Choosing moments to bound the energy of a seven-site cluster with 12 bonds in the Hubbard model

The seven sites have one orbital each, and the 12 bonds are 1–2–3–4–5, 6–7, 1–5, 1–6, 1–7, 2–5, 2–7, 3–5 and 4–6. The Hamiltonian is H = −t Σ hᵢⱼ + U Σ nᵢ↑nᵢ↓, where hᵢⱼ = Σσ (c†ᵢσ cⱼσ + h.c.) hops along a bond. Here t = 1 and U = 12, so energies are in units of t.

E₀ is the lowest energy of this finite lattice model with five electrons. Which of 10 families of constraints raise a lower bound on it most cheaply?

Bounds are rounded outwards (lower ones down, upper ones up). Unless stated otherwise, gaps and percentages come from the printed numbers.

The one-electron levels are −3.503, −1.414, −0.702, 0.468, 1.414, 1.737 and 2, so five free electrons leave an open shell, with one in the orbital at −0.702, at a total of −10.54. With the interaction, the best determinant found gives E₀ ≤ −4.8509, and a Lanczos vector of spin 1/2 over 735 determinants gives E₀ ≤ −6.6756. Their difference, 1.8247, serves as the correlation energy.

A ground state chosen with total Sᶻ = ½ makes the matrix ⟨A†B⟩ positive semidefinite for A, B in any list of operators, and has ⟨A†(Σnᵢ − 5)⟩ = ⟨A†(Sᶻ − ½)⟩ = 0, so the least ⟨H⟩ under these conditions is a lower bound. The first list has 1, cᵢσ, nᵢ, nᵢ↑nᵢ↓, cᵢ↑cᵢ↓, the spins Sᵢ and their adjoints. Operators that lead to an impossible sector are set to annihilate the state. Averaging over the symmetry (1↔5, 3↔7, 4↔6) leaves 159 unknown moments, and the bound is −10.5367, which up to rounding is no better than dropping the interaction. No state has the optimal moments found. They make site 3 empty, single and double with probabilities p₀ = 0.267, p₁ = 0.733 and p₂ = 0.000, for which Cauchy–Schwarz limits √(⟨h₂₃⟩² + ⟨h₃₄⟩² + ⟨h₃₅⟩²) to √(8p₁)(√p₀ + √p₂) = 1.25, yet they have √(0.654² + 1.067² + 1.313²) = 1.81.

At site 3 the equations of motion are
  [c₃↑, H] = −c₂↑ − c₄↑ − c₅↑ + 12n₃↓c₃↑,
  [n₃↓c₃↑, H] = 12n₃↓c₃↑ − (n₃↓c₂↑ − S⁻₃c₂↓ + c†₂↓c₃↑c₃↓) − (n₃↓c₄↑ − S⁻₃c₄↓ + c†₄↓c₃↑c₃↓) − (n₃↓c₅↑ − S⁻₃c₅↓ + c†₅↓c₃↑c₃↓).
They suggest some of these 10 candidates, each taken together with adjoints, spin-rotated images and i ↔ j:
- Hubbard operators: nᵢ↓cᵢ↑ on the 7 sites
- singlet pairs: cᵢ↑cⱼ↓ − cᵢ↓cⱼ↑ on the 12 bonds
- triplet pairs: cᵢ↑cⱼ↑ on the 12 bonds
- spin-dressed electrons: Sᶻᵢcⱼ↑ + S⁻ᵢcⱼ↓ on the 12 bonds
- charge-dressed electrons: nᵢcⱼ↑ on the 12 bonds
- spin twists: Sᵢ×Sⱼ on the 12 bonds
- spin-dressed Hubbard operators: Sᶻᵢ(nⱼ↓ − ½)cⱼ↑ + S⁻ᵢ(nⱼ↑ − ½)cⱼ↓ on the 12 bonds
- distant charge dressings: nᵢcₖ↑ on the 9 pairs i, k two bonds apart
- distant pair dressings: c†ₖ↓cᵢ↑cᵢ↓ on the 9 pairs i, k two bonds apart
- three-site density matrices: ρ ⪰ 0 on the 20 connected triples

Each round tries every candidate left. The table gives the share of the remaining gap that it closes, and in brackets the moments that it adds. Of those that close at least 2% and a third of the round's largest share, the best per added moment is kept. A row ends when its family is kept, and too large means over 3500 moments. Nothing tried in round 6 reaches 2%, so we stop there. Figures for sets whose bounds aren't printed use unrounded values.

candidate | round 1 | round 2 | round 3 | round 4 | round 5 | round 6
Hubbard operators | 73% (66)
singlet pairs | 32% (79) | 0% (67) | 0% (67) | 0% (67) | 1% (28) | 1% (28)
triplet pairs | 0% (149) | 0% (137) | <0.1% (137) | 0.2% (137) | <0.1% (67) | <0.1% (67)
spin-dressed electrons | 0% (433) | 66% (500)
charge-dressed electrons | 12% (389) | 28% (441) | 35% (732) | 28% (1081) | 20% (766)
spin twists | 0% (110) | 0% (110) | 0.4% (94) | 2% (78) | 0% (47) | 0% (47)
spin-dressed Hubbard operators | 0% (486) | 31% (500) | 46% (742)
distant charge dressings | 0% (252) | 15% (314) | 9% (617) | 23% (840) | 14% (682) | too large
distant pair dressings | 4% (231) | 10% (303) | 5% (583) | 7% (775) | 10% (647) | too large
three-site density matrices | 66% (1743) | 54% (1677) | 37% (1387) | 38% (1143)

round | added | moments | largest block | seconds for the kept set | E₀ ≥ | gap/correlation energy
1 | Hubbard operators | 225 | 11 | 0.08 | −7.7277 | 58%
2 | spin-dressed electrons | 725 | 20 | 0.8 | −7.0352 | 20%
3 | spin-dressed Hubbard operators | 1467 | 32 | 3.2 | −6.8686 | 11%
4 | three-site density matrices | 2610 | 32 | 15 | −6.7953 | 6.6%
5 | charge-dressed electrons | 3376 | 44 | 25 | −6.7710 | 5.2%

The spin-dressed electrons work together with the Hubbard operators: they raise the bound by under 0.001 in round 1, but by 0.6925 in round 2. Once the Hubbard operators are in, the gain from three-site density matrices falls from 2.562 to 0.571. Leaving one family out of the final set multiplies its gap by 4.8 (Hubbard operators), 2.8 (spin-dressed electrons), 1.94 (spin-dressed Hubbard operators), 1.46 (three-site density matrices) and 1.25 (charge-dressed electrons).

Here are some uncertified moments of the optima found, beside the symmetry-averaged trial state's. Spin correlations are left out where the energy needn't fix them yet.

moment | round 1 | round 2 | round 5 | trial state
⟨n₁⟩ | 0.699 | 0.681 | 0.685 | 0.690
⟨n₂⟩ | 0.676 | 0.684 | 0.676 | 0.670
⟨n₃⟩ | 0.709 | 0.723 | 0.724 | 0.724
⟨n₄⟩ | 0.754 | 0.755 | 0.753 | 0.751
⟨n₁↑n₁↓⟩ | 0.012 | 0.014 | 0.017 | 0.017
⟨n₂↑n₂↓⟩ | 0.010 | 0.014 | 0.016 | 0.016
⟨n₃↑n₃↓⟩ | 0.010 | 0.013 | 0.015 | 0.015
⟨n₄↑n₄↓⟩ | 0.007 | 0.010 | 0.011 | 0.011
⟨h₁₂⟩ | 0.662 | 0.710 | 0.710 | 0.730
⟨h₁₅⟩ | 0.691 | 0.449 | 0.383 | 0.312
⟨h₁₆⟩ | 0.631 | 0.650 | 0.658 | 0.645
⟨h₁₇⟩ | 0.751 | 0.875 | 0.897 | 0.922
⟨h₂₃⟩ | 0.731 | 0.609 | 0.595 | 0.571
⟨S₁·S₂⟩ | – | −0.142 | −0.140 | −0.145
⟨S₁·S₅⟩ | – | −0.058 | −0.027 | −0.016
⟨S₁·S₆⟩ | – | −0.118 | −0.108 | −0.099
⟨S₁·S₇⟩ | – | −0.251 | −0.263 | −0.287

The mean occupations per one-electron orbital, each rounded on its own, are:

level | round 1 | round 2 | round 5 | trial state
−3.503 | 1.778 | 1.707 | 1.692 | 1.684
−1.414 | 1.394 | 1.512 | 1.553 | 1.574
−0.702 | 1.120 | 1.063 | 1.015 | 0.995
0.468 | 0.605 | 0.371 | 0.314 | 0.263
1.414 | 0.089 | 0.145 | 0.186 | 0.219
1.737 | 0.005 | 0.096 | 0.119 | 0.130
2.000 | 0.009 | 0.106 | 0.122 | 0.136

With the multipliers checked in interval arithmetic, the families kept give −6.7710 ≤ E₀ ≤ −6.6756. For other values of U, here is the bracket with the first list and Hubbard operators, and the share of it that one more family closes. Families that would need 1800 moments or more in the original model are left out.

U | −8 | −2 | 1 | 2 | 4 | 8 | 16
E₀ ≤ | −21.325 | −12.480 | −9.787 | −9.171 | −8.259 | −7.217 | −6.353
E₀ ≥ | −22.822 | −12.824 | −9.855 | −9.377 | −8.756 | −8.087 | −7.506
singlet pairs | 0% | 0% | 0% | 0% | 0% | 0% | 0%
triplet pairs | 0% | 0% | 0% | 0% | 0% | 0% | 0%
spin-dressed electrons | 13% | 26% | 66% | 68% | 68% | 66% | 66%
charge-dressed electrons | 32% | 48% | 52% | 43% | 33% | 28% | 29%
spin twists | 0% | 0% | 0% | 0% | 0% | 0% | 0%
spin-dressed Hubbard operators | 7% | 13% | 29% | 28% | 24% | 26% | 36%
distant charge dressings | 20% | 32% | 30% | 26% | 22% | 17% | 13%
distant pair dressings | 17% | 32% | 30% | 24% | 19% | 13% | 8%